Anticommutators of three-fermion operators for the Hubbard model on a graph of six sites and seven bonds

The number of electrons is free. H is the hopping below for each spin, plus U(n↑ − ½)(n↓ − ½) on each site. Enclose the lowest eigenvalue E₀ for
  (a) the hopping (−4c₁†c₂ − 4c₁†c₃ − 4c₂†c₄ − 4c₃†c₅ − 4c₃†c₆ − 4c₄†c₅ − 4c₄†c₆ + h.c.), with U = 8
  (b) the hopping (−3c₁†c₂ − c₁†c₃ − c₂†c₄ − 4c₃†c₅ − 4c₃†c₆ − 4c₄†c₅ − 4c₄†c₆ + h.c.), with U = 16
  (c) the hopping (−4c₁†c₂ − 2c₁†c₃ − 2c₂†c₄ − 3c₃†c₅ − 3c₃†c₆ − 3c₄†c₅ − 3c₄†c₆ + h.c.), with U = 32
  (d) the hopping (−c₁†c₂ − 3c₁†c₃ − 3c₂†c₄ − 2c₃†c₅ − 2c₃†c₆ − 2c₄†c₅ − 2c₄†c₆ + h.c.), with U = 32

Bounds are rounded outwards (lower ones down, upper ones up). Percentages come from the rounded numbers as printed.

(a) For the annihilator χ of one site and spin, let ζ = 2n − 1 for the opposite spin there. Let η be (U/8)ζχ plus each neighbour's annihilator times a share of that bond's hopping. Then η†η + ηη† is the number r², the sum of the squared coefficients. With A = rχ + η and B = rχ − η, A†A + BB† = 2r(r + K), where K is the site's shares of the bonds plus half its interaction. So K ≥ −r. Take
  at c₁, η = ζc₁ − 2c₂ − (3/2)c₃, r² = 1 + 4 + 9/4 = 29/4
  at c₂, η = ζc₂ − 2c₁ − (3/2)c₄, r² = 1 + 4 + 9/4 = 29/4
  at c₃, η = ζc₃ − (5/2)c₁ − 3c₅ − 3c₆, r² = 1 + 25/4 + 9 + 9 = 101/4
  at c₄, η = ζc₄ − (5/2)c₂ − 3c₅ − 3c₆, r² = 1 + 25/4 + 9 + 9 = 101/4
  at c₅, η = ζc₅ − c₃ − c₄, r² = 1 + 1 + 1 = 3
  at c₆, η = ζc₆ − c₃ − c₄, r² = 1 + 1 + 1 = 3
Each bond's two shares add up to its hopping, so H is the sum of the K over sites and spins, and E₀ ≥ −2(√29/2 + √29/2 + √101/2 + √101/2 + √3 + √3) = −4√3 − 2√29 − 2√101 ≥ −37.7983.

For an upper bound, use a product of dimers, between which hopping has mean 0. A dimer with hopping t and repulsions U and U′ has the ground-state energy −√(4t² + (U + U′)²/16), and a lone electron has −U/4. Take the dimers 1–2, 3–6 and 4–5. Then E₀ ≤ −√(64 + 16) − √(64 + 16) − √(64 + 16) = −12√5 ≤ −26.8328.

Hence −37.7983 ≤ E₀ ≤ −26.8328, a gap of 74% of the trial energy's depth below the level of separate atoms (at −12). Numerically (uncertified) E₀ ≈ −32.0813, so the lower bound has 52% of the slack.

(b) Take
  at c₁, η = 2ζc₁ − (3/2)c₂ − (1/2)c₃, r² = 4 + 9/4 + 1/4 = 13/2
  at c₂, η = 2ζc₂ − (3/2)c₁ − (1/2)c₄, r² = 4 + 9/4 + 1/4 = 13/2
  at c₃, η = 2ζc₃ − (1/2)c₁ − 2c₅ − 2c₆, r² = 4 + 1/4 + 4 + 4 = 49/4
  at c₄, η = 2ζc₄ − (1/2)c₂ − 2c₅ − 2c₆, r² = 4 + 1/4 + 4 + 4 = 49/4
  at c₅, η = 2ζc₅ − 2c₃ − 2c₄, r² = 4 + 4 + 4 = 12
  at c₆, η = 2ζc₆ − 2c₃ − 2c₄, r² = 4 + 4 + 4 = 12
So E₀ ≥ −2(√26/2 + √26/2 + 7/2 + 7/2 + 2√3 + 2√3) = −14 − 8√3 − 2√26 ≥ −38.0545.

Take the dimers 1–2, 3–6 and 4–5. Then E₀ ≤ −√(36 + 64) − √(64 + 64) − √(64 + 64) = −10 − 16√2 ≤ −32.6274.

Hence −38.0545 ≤ E₀ ≤ −32.6274, a gap of 63% of the trial energy's depth below the level of separate atoms (at −24). Numerically E₀ ≈ −34.5361, so the lower bound has 65% of the slack.

(c) Take
  at c₁, η = 4ζc₁ − 2c₂ − c₃, r² = 16 + 4 + 1 = 21
  at c₂, η = 4ζc₂ − 2c₁ − c₄, r² = 16 + 4 + 1 = 21
  at c₃, η = 4ζc₃ − c₁ − (3/2)c₅ − (3/2)c₆, r² = 16 + 1 + 9/4 + 9/4 = 43/2
  at c₄, η = 4ζc₄ − c₂ − (3/2)c₅ − (3/2)c₆, r² = 16 + 1 + 9/4 + 9/4 = 43/2
  at c₅, η = 4ζc₅ − (3/2)c₃ − (3/2)c₄, r² = 16 + 9/4 + 9/4 = 41/2
  at c₆, η = 4ζc₆ − (3/2)c₃ − (3/2)c₄, r² = 16 + 9/4 + 9/4 = 41/2
So E₀ ≥ −2(√21 + √21 + √86/2 + √86/2 + √82/2 + √82/2) = −4√21 − 2√82 − 2√86 ≥ −54.9884.

Take the dimers 1–2, 3–5 and 4–6. Then E₀ ≤ −√(64 + 256) − √(36 + 256) − √(36 + 256) = −8√5 − 4√73 ≤ −52.0645.

Hence −54.9884 ≤ E₀ ≤ −52.0645, a gap of 72% of the trial energy's depth below the level of separate atoms (at −48). Numerically E₀ ≈ −53.2774, so the lower bound has 59% of the slack.

(d) Take
  at c₁, η = 4ζc₁ − (1/2)c₂ − (3/2)c₃, r² = 16 + 1/4 + 9/4 = 37/2
  at c₂, η = 4ζc₂ − (1/2)c₁ − (3/2)c₄, r² = 16 + 1/4 + 9/4 = 37/2
  at c₃, η = 4ζc₃ − (3/2)c₁ − c₅ − c₆, r² = 16 + 9/4 + 1 + 1 = 81/4
  at c₄, η = 4ζc₄ − (3/2)c₂ − c₅ − c₆, r² = 16 + 9/4 + 1 + 1 = 81/4
  at c₅, η = 4ζc₅ − c₃ − c₄, r² = 16 + 1 + 1 = 18
  at c₆, η = 4ζc₆ − c₃ − c₄, r² = 16 + 1 + 1 = 18
So E₀ ≥ −2(√74/2 + √74/2 + 9/2 + 9/2 + 3√2 + 3√2) = −18 − 12√2 − 2√74 ≥ −52.1753.

Take the dimers 1–3 and 2–4, and one electron on each remaining site. Then E₀ ≤ −√(36 + 256) − √(36 + 256) − 8 − 8 = −16 − 4√73 ≤ −50.1760.

Hence −52.1753 ≤ E₀ ≤ −50.1760, a gap of 92% of the trial energy's depth below the level of separate atoms (at −48). Numerically E₀ ≈ −50.9299, so the lower bound has 62% of the slack.